A local average in the Ising antiferromagnet in a field on a three-dimensional net with coordination 4

The infinite net has sites A, B and C in each cell (x,y,z). The bonds are A–B, A–C, A–C(1,0,0), A–C(0,−1,0), B–B(0,0,1), B–C and their translates, where a bare letter means cell 0. Each site has a spin + or −, and δᵢⱼ is 1 for equal spins and 0 otherwise, while uᵢ is 1 for + and 0 for −. The Boltzmann weight has a factor (2/3)^δᵢⱼ for each bond and (5/2)^uᵢ for each site. Up to a shift of the energy's zero, that is H = −ΣJσᵢσⱼ − hΣσᵢ with βJ = −0.203 and βh = 0.458. Bound ⟨uᵢ⟩ on site C, averaged over the lattice's symmetries, in any periodic Gibbs state.

Bounds are rounded outwards (lower ones down, upper ones up), and the gaps between them come from the printed numbers.

Averaging over lattice symmetries keeps a state Gibbs. In a Gibbs state any finite set of free sites has Boltzmann probabilities given its boundary (the Dobrushin–Lanford–Ruelle equations), but the boundary's distribution is unknown. So any quantity's average lies between its least and greatest conditional mean, and terms that average to zero by symmetry may be added to it first. The tables give these conditional means, with one boundary state for each distinct row of means, and in each ⟨X⟩ is the wanted average.

Let site 0 = A be free, with the boundary 1 = B, 2 = C, 3 = C(1,0,0), 4 = C(0,−1,0). Take X = u₀ and Y = (u₂ + u₃ + u₄)/3. By symmetry ⟨X⟩ = ⟨Y⟩.
boundary | odds +:− | X | Y | X − (13/38)(X − Y) | X − (1/3)(X − Y)
++++ | 40:81 | 40/121 | 1 | 0.560 | 0.554
+++− | 10:9 | 10/19 | 2/3 | 0.574 | 0.573
++−− | 5:2 | 5/7 | 1/3 | 0.584 | 0.587
+−−− | 45:8 | 45/53 | 0 | 1125/2014 | 0.566
−+++ | 10:9 | 10/19 | 1 | 0.688 | 0.684
−++− | 5:2 | 5/7 | 2/3 | 0.698 | 44/63
−+−− | 45:8 | 45/53 | 1/3 | 0.673 | 0.677
−−−− | 405:32 | 405/437 | 0 | 0.610 | 0.618
X − (13/38)(X − Y) is least at +−−−, so ⟨X⟩ ≥ 1125/2014. X − (1/3)(X − Y) is greatest at −++−, so ⟨X⟩ ≤ 44/63.

Let sites 0 = A and 1 = B be free, with the boundary 2 = C, 3 = C(1,0,0), 4 = C(0,−1,0), 5 = B(0,0,1), 6 = B(0,0,−1). Take X = u₀, Y = (u₂ + u₃ + u₄)/3, V = u₁ and W = (u₅ + u₆)/2. By symmetry ⟨X⟩ = ⟨Y⟩ and ⟨V⟩ = ⟨W⟩.
boundary | odds ++:+−:−+:−− | X | Y | V | W | X − (5/16)(X − Y) + (2/61)(V − W) | X − (8/23)(X − Y) + (1/30)(V − W)
+++++ | 400:810:810:729 | 0.440 | 1 | 0.440 | 1 | 0.597 | 0.616
++++− | 200:180:405:162 | 380/947 | 1 | 605/947 | 1/2 | 0.5929 | 0.614
+++−− | 200:80:405:72 | 280/757 | 1 | 605/757 | 0 | 0.593 | 0.616
++−++ | 200:405:180:162 | 605/947 | 2/3 | 380/947 | 1 | 0.628 | 0.6286
++−+− | 50:45:45:18 | 95/158 | 2/3 | 95/158 | 1/2 | 0.625 | 0.627
++−−− | 50:20:45:8 | 70/123 | 2/3 | 95/123 | 0 | 0.625 | 0.6288
+−−++ | 200:405:80:72 | 605/757 | 1/3 | 280/757 | 1 | 0.633 | 0.616
+−−+− | 50:45:20:8 | 95/123 | 1/3 | 70/123 | 1/2 | 0.637 | 0.622
+−−−− | 225:90:90:16 | 315/421 | 1/3 | 315/421 | 0 | 0.643 | 0.6289
−++++ | 50:45:45:18 | 95/158 | 2/3 | 95/158 | 1 | 0.609 | 0.611
−+++− | 50:20:45:8 | 70/123 | 2/3 | 95/123 | 1/2 | 0.609 | 0.612
−++−− | 450:80:405:32 | 530/967 | 2/3 | 855/967 | 0 | 0.614 | 0.619
−+−++ | 50:45:20:8 | 95/123 | 1/3 | 70/123 | 1 | 0.621 | 0.605
−+−+− | 225:90:90:16 | 315/421 | 1/3 | 315/421 | 1/2 | 0.627 | 0.612
−+−−− | 2025:360:810:64 | 0.732 | 1/3 | 0.870 | 0 | 0.636 | 0.622
−−−++ | 450:405:80:32 | 855/967 | 0 | 530/967 | 1 | 0.593 | 0.562
−−−+− | 2025:810:360:64 | 0.870 | 0 | 0.732 | 1/2 | 0.606 | 0.575
−−−−− | 18225:3240:3240:256 | 0.8599 | 0 | 0.8599 | 0 | 0.619 | 0.589
X − (5/16)(X − Y) + (2/61)(V − W) is least at ++++−, so ⟨X⟩ ≥ 0.5929. X − (8/23)(X − Y) + (1/30)(V − W) is greatest at +−−−−, so ⟨X⟩ ≤ 0.6289.

Let sites 0 = A, 1 = B and 2 = C be free, with the boundary 3 = C(1,0,0), 4 = C(0,−1,0), 5 = B(0,0,1), 6 = B(0,0,−1), 7 = A(−1,0,0), 8 = A(0,1,0). Take X = (u₀ + u₂)/2, Y = (u₃ + u₄ + u₇ + u₈)/4, V = u₁ and W = (u₅ + u₆)/2. By symmetry ⟨X⟩ = ⟨Y⟩ and ⟨V⟩ = ⟨W⟩.
boundary | X | Y | V | W | X − (7/32)(X − Y) + (2/69)(V − W) | X − (10/41)(X − Y) + (2/69)(V − W)
++++++ | 0.51784 | 1 | 0.51784 | 1 | 0.609 | 0.6215
+++++− | 0.5973 | 3/4 | 0.4873 | 1 | 0.616 | 0.620
++++−− | 0.655 | 1/2 | 0.465 | 1 | 0.606 | 0.602
+++−++ | 0.487315 | 1 | 0.707302 | 1/2 | 0.60547 | 0.618
+++−+− | 0.568 | 3/4 | 0.681 | 1/2 | 0.613 | 0.618
+++−−− | 0.62904 | 1/2 | 0.66183 | 1/2 | 0.606 | 0.602
++−−++ | 0.465 | 1 | 0.845 | 0 | 0.607 | 0.620
++−−+− | 0.546 | 3/4 | 0.828 | 0 | 0.615 | 0.620
++−−−− | 0.609 | 1/2 | 0.815 | 0 | 0.609 | 0.606
+−+++− | 0.681 | 1/2 | 0.455 | 1 | 0.626 | 0.621
+−++−− | 0.745 | 1/4 | 0.430 | 1 | 0.620 | 0.608
+−+−+− | 0.6524 | 1/2 | 0.6524 | 1/2 | 0.623 | 0.620
+−+−−− | 0.719 | 1/4 | 0.629 | 1/2 | 0.620 | 0.608
+−−−+− | 0.6294 | 1/2 | 0.8085 | 0 | 0.625 | 0.621
+−−−−− | 0.6977 | 1/4 | 0.7926 | 0 | 0.623 | 0.611
−−++−− | 0.815 | 0 | 0.403 | 1 | 0.619 | 0.599
−−+−−− | 0.7926 | 0 | 0.6029 | 1/2 | 0.622 | 0.602
−−−−−− | 0.7735 | 0 | 0.7735 | 0 | 0.627 | 0.607
X − (7/32)(X − Y) + (2/69)(V − W) is least at +++−++, so ⟨X⟩ ≥ 0.6054. X − (10/41)(X − Y) + (2/69)(V − W) is greatest at ++++++, so ⟨X⟩ ≤ 0.6215.

Using every such identity gives a linear program for the boundary states' probabilities. Each row below adds one set of free sites, which replaces any that it contains. Gaps are relative to |⟨uᵢ⟩ − 1/2|, the distance from random states, which is 0.116 at the last row's midpoint.
region added | unknowns | ⟨uᵢ⟩ ≥ | ⟨uᵢ⟩ ≤ | gap | time
each single site | 21 | 0.597 | 0.625 | 24% | 0.01 s
A, C | 23 | 0.604 | 0.622 | 16% | <0.01 s
A, B | 32 | 0.605 | 0.622 | 15% | 0.01 s
C(0,−1,0), A | 68 | 0.6113 | 0.6197 | 7.2% | 0.02 s
A, B, C | 57 | 0.6115 | 0.6197 | 7.1% | 0.02 s
A, C, A(0,1,0) | 149 | 0.6127 | 0.6183 | 4.8% | 0.05 s
A, C, A(0,1,0), C(0,1,0) | 157 | 0.6130 | 0.6182 | 4.5% | 0.04 s
A, C, A(0,1,0), A(1,1,0), C(1,1,0) | 445 | 0.6138 | 0.6173 | 3.0% | 0.3 s
A, C, C(1,0,0), A(0,1,0), A(1,1,0), C(1,1,0) | 469 | 0.6139 | 0.6172 | 2.8% | 0.4 s
A, C, A(1,0,0), C(1,0,0), A(0,1,0), A(1,1,0), C(1,1,0) | 1,109 | 0.6140 | 0.6171 | 2.7% | 6 s

In row 7, the range is [0.4745, 0.7953] from one region and its own symmetries alone, [0.6076, 0.6209] with identities between single sites and [0.6128, 0.6182] with those between pairs. The largest shifts, in total variation, that each neighbour alone can cause in a site's distribution sum to as much as 4×450/2299 ≈ 0.783, so Dobrushin's criterion proves the Gibbs state unique. With the weight (2/3)^(δᵢⱼ) changed to w^(δᵢⱼ), row 7 gives [0.5350, 0.5728] at w = 1/3, [0.5724, 0.5889] at w = 1/2, [0.6498, 0.6511] at w = 4/5 and [0.6726, 0.6730] at w = 7/8.